Frustrating spins 1/2 on a 7-site fragment of the face-centred cubic lattice

All 7 sites have spin s = 1/2. H = Σ J Sᵢ·Sⱼ over 11 bonds:
J = 1 on 1–2, 2–3, 2–5, 2–6
J = −1 on 3–4, 3–5, 3–6, 5–6, 5–7
J = x on 4–6, 6–7
As x rises from 0, bound the first point x* at which the ground state's total spin changes.

Bounds are rounded outwards (lower ones down, upper ones up), and the intercepts and slopes of the states' lines are rounded up. Percentages come from the printed bounds.

Write H = A + xB. For x ≤ 0, Lieb–Mattis applies to the sublattices {1,3…7} and {2}, of spins 6×1/2 = 3 and 1/2, so S = 5/2. Let E be the lowest energy with S = 5/2, and F that of the other 3 sectors. Certified diagonalization (<0.1 s) gives, at x = 0:
S | multiplets | energy ≥ | slope ⟨B⟩ ≤
1/2 | 14 | −1.858 | 0.020
3/2 | 14 | −2.361 | 0.023
5/2 | 6 | −2.714 | 0.466
7/2 | 1 | −0.251 | 0.501

Split B into solvable pieces, with S(…) summing spins:
  S₆·S(4,7) ≥ −(1/2)×(1 + 1) = −1
So B ≥ −1. By Weyl, F ≥ −2.361 − x while E's state at x = 0 gives E ≤ −2.713 + 0.466x, so x* ≥ 0.352/1.466 ≥ 0.240.

E and F are concave, so they lie above their chords and below their states' lines ⟨A⟩ + x⟨B⟩. The spin holds while one of E's lines is under F's chords, and has changed once one of F's lines is under E's chords. A coarse scan first finds the spin changed at x = 1, so start there.
x = 1: E ≥ −2.28 with line −2.656 + 0.378x, and F ≥ −2.785 (S = 3/2) with line −1.901 − 0.882x.
  −2.713 + 0.466x minus F's chord is −0.352 at 0 and 0.538 at 1, so x* ≥ 1×0.352/0.89 ≥ 0.39.
  −1.901 − 0.882x minus E's chord is 0.813 at 0 and −0.503 at 1, so x* ≤ 1×0.813/1.316 ≤ 0.62.
x = 0.5: E ≥ −2.487 with line −2.706 + 0.441x, and F ≥ −2.382 (S = 3/2) with line −2.05 − 0.662x.
  [0, 0.5] is safe: at worst, at 0.5, −2.485 < −2.382.
  −2.706 + 0.441x minus F's chord is −0.1035 at 0.5 and 0.52 at 1, so x* ≥ 0.5 + 0.5×0.1035/0.6235 ≥ 0.582.
  −2.05 − 0.662x minus E's chord is 0.106 at 0.5 and −0.432 at 1, so x* ≤ 0.5 + 0.5×0.106/0.538 ≤ 0.599.
x = 0.61: E ≥ −2.4385 with line −2.7014 + 0.4312x, and F ≥ −2.4599 (S = 3/2) with line −1.9996 − 0.7542x.
  −2.7014 + 0.4312x minus F's chord is −0.1038 at 0.5 and 0.021532 at 0.61, so x* ≥ 0.5 + 0.11×0.1038/0.125332 ≥ 0.5911.
  −1.9996 − 0.7542x minus E's chord is 0.1103 at 0.5 and −0.021162 at 0.61, so x* ≤ 0.5 + 0.11×0.1103/0.131462 ≤ 0.5923.

So 0.5911 ≤ x* ≤ 0.5923. The width is 0.20% of the lower end, and Weyl's bound reached 41% of that end. To first order in x, S = 3/2 would cross at (−2.361 + 2.714)/(0.466 − 0.023) ≈ 0.797. Classical spins start to cant near 0.571. Further diagonalization finds a ground state with S = 3/2 at x = 0.594, 1, 1.5, 2, 3, 5 and 10.